An electron and a repulsive charge in a disc with a magnetic field and a flux line: Temple and Lehmann bounds

In effective atomic units, H = ½(−i∇ + A)² + 1/r acts in the 2D continuum region r < 5, with ψ = 0 at r = 5. The vector potential A_φ = 0.125r + 0.25/r describes a uniform field B = 0.25 and a line of 0.25 flux quanta at the centre. States go as e^(imφ). The wave function is regular at r = 0. Enclose E, the lowest level with m = 1. Levels are counted within that sector.

Bounds, including intermediate ones, are rounded outwards (lower ones down, upper ones up). Gaps and percentages come from the printed numbers.

If E < ρ ≤ E₂, the second level, then (H − E)(H − ρ) ≥ 0. That gives Temple's E ≥ ⟨H⟩ − variance/(ρ − ⟨H⟩) whenever ⟨H⟩ < ρ. Here ½(m/r + A_φ)² = 0.78125/r² + 5/32 + 0.0078125r², so the kinetic energy has angular momentum 5/4. Since 1/r + 5/32 + 0.0078125r² ≥ 0.53125, and the second level without it is at least 1.087, E₂ ≥ 1.618. Rounding down, take ρ = 1.61.

Put r = 5x and write the radial function as r^(5/4) f(x). On 0 < x < 1,
  Hf = [−64x f″ − 224f′ + (640 + 500x + 625x³)f]/(3200x).
The measure is x^(7/2) dx, and f needs f(1) = 0. The first three basis functions are
  f₁ = 1 − x,  Hf₁ = (27/100)/x − 7/160 − (5/32)x + (25/128)x² − (25/128)x³
  f₂ = x − x²,  Hf₂ = −(7/100)/x + 19/50 − (7/160)x − (5/32)x² + (25/128)x³ − (25/128)x⁴
  f₃ = x² − x³,  Hf₃ = −9/50 + (53/100)x − (7/160)x² − (5/32)x³ + (25/128)x⁴ − (25/128)x⁵
i, j | ⟨fᵢ, fⱼ⟩ | ⟨fᵢ, Hfⱼ⟩ | ⟨Hfᵢ, Hfⱼ⟩
1, 1 | 16/1287 | 365951/30630600 | ≈0.0120593345
1, 2 | 16/2145 | 65821/9237800 | ≈0.00724538894
2, 2 | 16/3315 | 2859497/581981400 | ≈0.00585677833
1, 3 | 16/3315 | 904931/193993800 | ≈0.00513000001
2, 3 | 16/4845 | ≈0.00355609603 | ≈0.00491985506
3, 3 | 16/6783 | 330703/119301000 | ≈0.00463821755

Alone, f₁ has ⟨H⟩ = 365951/380800 ≈ 0.96101 and variance 0.04649. Subtracting 0.04649/0.6490 ≈ 0.07163 gives E ≥ 0.8893.
The 2×2 secular equation ε² − 2.853110ε + 1.817896 ≈ 0 has roots 0.96055 and 1.8926 (rounded up), so E ≤ 0.96055. Lehmann's vector, which maximizes the Temple bound, is near
  f = 2f₁ − f₂ = 2 − 3x + x²,
  Hf = (61/100)/x − 187/400 − (43/160)x + (35/64)x² − (75/128)x³ + (25/128)x⁴,
with ⟨H⟩ ≈ 0.97912 and variance 0.057301. Subtracting 0.057301/0.63088 ≈ 0.09083 gives E ≥ 0.8882.
The 3×3 secular equation ε³ − 6.244002ε² + 11.45496ε − 6.097330 ≈ 0 has roots 0.94695, 1.8898 and 3.4074 (rounded up), so E ≤ 0.94695. Lehmann's vector is near
  f = f₁ + 6f₂ − 5f₃ = 1 + 5x − 11x² + 5x³,
  Hf = −(3/20)/x + 2509/800 − (491/160)x − (67/128)x² + (225/128)x³ − (275/128)x⁴ + (125/128)x⁵,
with ⟨H⟩ ≈ 0.94739 and variance 0.001053. Subtracting 0.001053/0.6626 ≈ 0.00159 gives E ≥ 0.94580.

More polynomials close the gap, which is given relative to Δ = E₂ − E ≈ 0.839:
functions | Ritz upper | Temple with Ritz's vector | Lehmann lower | gap/Δ | seconds
1 | 0.962 | 0.889 | 0.889 | 0.087 | 0.002
2 | 0.961 | 0.884 | 0.894 | 0.080 | 0.002
3 | 0.9470 | 0.9451 | 0.9459 | 0.0013 | 0.004
4 | 0.9470 | 0.9448 | 0.9459 | 0.0013 | 0.004
6 | 0.9468246 | 0.9468100 | 0.9468177 | 8.2e-6 | 0.009
8 | 0.946824204 | 0.946824164 | 0.946824187 | 2.0e-8 | 0.02

The lower bound that each floor gives, with three functions (the last is min Hψ/ψ for a polynomial with one node):
floor | ρ | Lehmann
potential's minimum | 1.618 | 0.94593
local energy | 1.786 | 0.94618
At ρ = 1.61, raising the lower bound from 0.9459 to 0.946824187 closes 84% of the 3-function gap.

The sector's lowest level of H + g/r is concave in g, with slope ⟨1/r⟩. Local-energy bounds put it above 0.98228 at g = 0.1, above 0.91105 at g = −0.1 and below 0.94683 at g = 0. The two chords give 0.3545 ≤ ⟨1/r⟩ ≤ 0.3578.